Coupled CH₃ and CD₃ tops in 1-fluoro-2-methylpropane

In 1-fluoro-2-methylpropane (SMILES CC(C)CF), with the dihedral H–C–C–F near 180°, top 1 is a CH₃ on C and top 2 a CD₃ on C. Let φᵢ be top i's angle from the potential's minimum, right-handed about the bond that points out to it. With pᵢ = −i∂/∂φᵢ, yᵢ = 1 − cos 3φᵢ and sᵢ = sin 3φᵢ, the model on the torus is, in cm⁻¹,

H = 5.4p₁² + 2.77p₂² − 0.1p₁p₂ + 557y₁ + 557y₂ + 67y₁y₂ − 84s₁s₂.

The potential was fitted to MP2/def2-TZVP energies of relaxed structures (rms error 8 cm⁻¹), and the kinetic terms come from the moments of inertia; the rounded numbers define H. Each pᵢ is conserved modulo 3. Let E(σ₁,σ₂) be the lowest level with pᵢ ≡ σᵢ, and bound E(0,0), E(1,0), E(0,1), E(1,1) and E(1,−1) well enough to order them. All claims are about this model, not about experiment.

Bounds, including derived ones and the separated tops' levels, are rounded outwards (lower ones down, upper ones up), unless marked ≈. The percentage comes from the printed numbers.

First separate the tops, using −0.1p₁p₂ ≥ −0.05(p₁² + p₂²), 67y₁y₂ ≥ 0 and −84s₁s₂ ≥ −42(s₁² + s₂²). Then H ≥ h₁ + h₂, with h₁ = 5.35p₁² + 557y₁ − 42s₁² and h₂ = 2.72p₂² + 557y₂ − 42s₂². Plane waves with a bounded tail give their two lowest levels from below: h₁ has 105.08 and 311.45 for σ = 0, and 105.08 and 311.449 for σ = ±1; h₂ has 75.291 and 224.095 for σ = 0, and 75.291 and 224.095 for σ = ±1. The sum of the two tops' lowest levels bounds a sector's lowest level. The smaller sum with one top excited, β, bounds its next level.

In every sector the separable bound is 180.371, and β = 329.175.

Against the upper bound E(0,0) ≤ 195.120057 found below, this is 14.7 too low (7.5% of E(0,0), in 400 ms), whereas the product state closest to the last Ritz vector below gives E(0,0) ≤ 195.48, 0.36 higher. Switching on one coupling at a time (uncertified), −0.1p₁p₂ moves the level by −0.0039 and leaves a slack of 1.2; 67y₁y₂ moves the level by 0.52 and leaves a slack of 0.52; −84s₁s₂ moves the level by −0.44 and leaves a slack of 13.

In waves with pᵢ = σᵢ + 3kᵢ, the diagonal is the kinetic energy plus 1181, and the elements for a step in (p₁, p₂) are −312 for ±(3, 0), −312 for ±(0, 3), 37.75 for ±(3, 3) and −4.25 for ±(3, −3). Keep |kᵢ| ≤ M. The Ritz vector's mean and variance, evaluated exactly, go into Temple's inequality with β. In the table it first beats the separable bound at M = 4, where it is 195.482 − 367.44/(329.175 − 195.482) ≈ 192.73 for E(0,0). Differences between sectors are taken before the levels' bounds are rounded.

M | E(0,0) | E(1,0) − E(0,0) | E(0,1) − E(0,0) | E(1,1) − E(1,−1) | time
1 | no bound | no bound | no bound | no bound | 9 ms
2 | [50, 227] | [−184, 178] | [−180, 178] | [−191, 191] | 20 ms
3 | [174, 200] | [−27, 26] | [−27, 26] | [−29, 29] | 30 ms
4 | [192.7, 195.5] | [−3.0, 2.8] | [−3.3, 2.9] | [−3.6, 3.6] | 60 ms
5 | [194.94, 195.15] | [−0.21, 0.20] | [−0.27, 0.21] | [−0.29, 0.29] | 80 ms
6 | [195.1121, 195.1208] | [−0.009, 0.009] | [−0.014, 0.010] | [−0.015, 0.015] | 100 ms
7 | [195.11982, 195.12008] | [−0.00025, 0.00026] | [−0.00044, 0.00027] | [−0.00046, 0.00046] | 200 ms
8 | [195.120051, 195.120057] | [0.58×10⁻⁵, 1.53×10⁻⁵] | [−10×10⁻⁶, 6×10⁻⁶] | [−10×10⁻⁶, 10×10⁻⁶] | 200 ms
9 | [195.120056, 195.120057] | [1.052×10⁻⁵, 1.066×10⁻⁵] | [−1.4×10⁻⁷, 0.7×10⁻⁷] | [−1.5×10⁻⁷, 1.5×10⁻⁷] | 400 ms
10 | [195.120056, 195.120057] | [1.0589×10⁻⁵, 1.0591×10⁻⁵] | [2.9×10⁻⁹, 5.0×10⁻⁹] | [−1.5×10⁻⁹, 1.5×10⁻⁹] | 400 ms
11 | [195.120056, 195.120057] | [1.0589×10⁻⁵, 1.0590×10⁻⁵] | [4.373×10⁻⁹, 4.388×10⁻⁹] | [−1.1×10⁻¹¹, 1.1×10⁻¹¹] | 500 ms
12 | [195.120056, 195.120057] | [1.0589×10⁻⁵, 1.0590×10⁻⁵] | [4.3835×10⁻⁹, 4.3836×10⁻⁹] | [−6×10⁻¹⁴, 6×10⁻¹⁴] | 700 ms
13 | [195.120056, 195.120057] | [1.0589×10⁻⁵, 1.0590×10⁻⁵] | [4.3835×10⁻⁹, 4.3836×10⁻⁹] | [−5.3×10⁻¹⁶, −0.9×10⁻¹⁶] | 800 ms

The sign of E(1,0) − E(0,0) is fixed at M = 8, the sign of E(0,1) − E(0,0) is fixed at M = 10 and the sign of E(1,1) − E(1,−1) is fixed at M = 13. The last row's bounds also put E(1,0) − E(0,1) in [1.0585×10⁻⁵, 1.0586×10⁻⁵] and E(1,1) − E(1,0) in [4.3835×10⁻⁹, 4.3836×10⁻⁹], so the order in 1-fluoro-2-methylpropane is E(0,0) < E(0,1) < E(1,0) < E(1,1) < E(1,−1). The splitting E(1,0) − E(0,0) is 317.45 to 317.49 kHz. For independent tops the splittings would add; here the mean of E(1,±1) departs from that by an amount in [3.6×10⁻¹⁶, 9.2×10⁻¹⁶]. Alone, and uncertified, −0.1p₁p₂ would make E(1,1) − E(1,−1) equal to −2.7×10⁻¹⁶, and −84s₁s₂ to 2.2×10⁻¹⁷.

Gaps and ratios use the printed bounds unless stated. Intermediate decimals and uncertified values are each rounded from full precision. The conclusions use the row M = 13.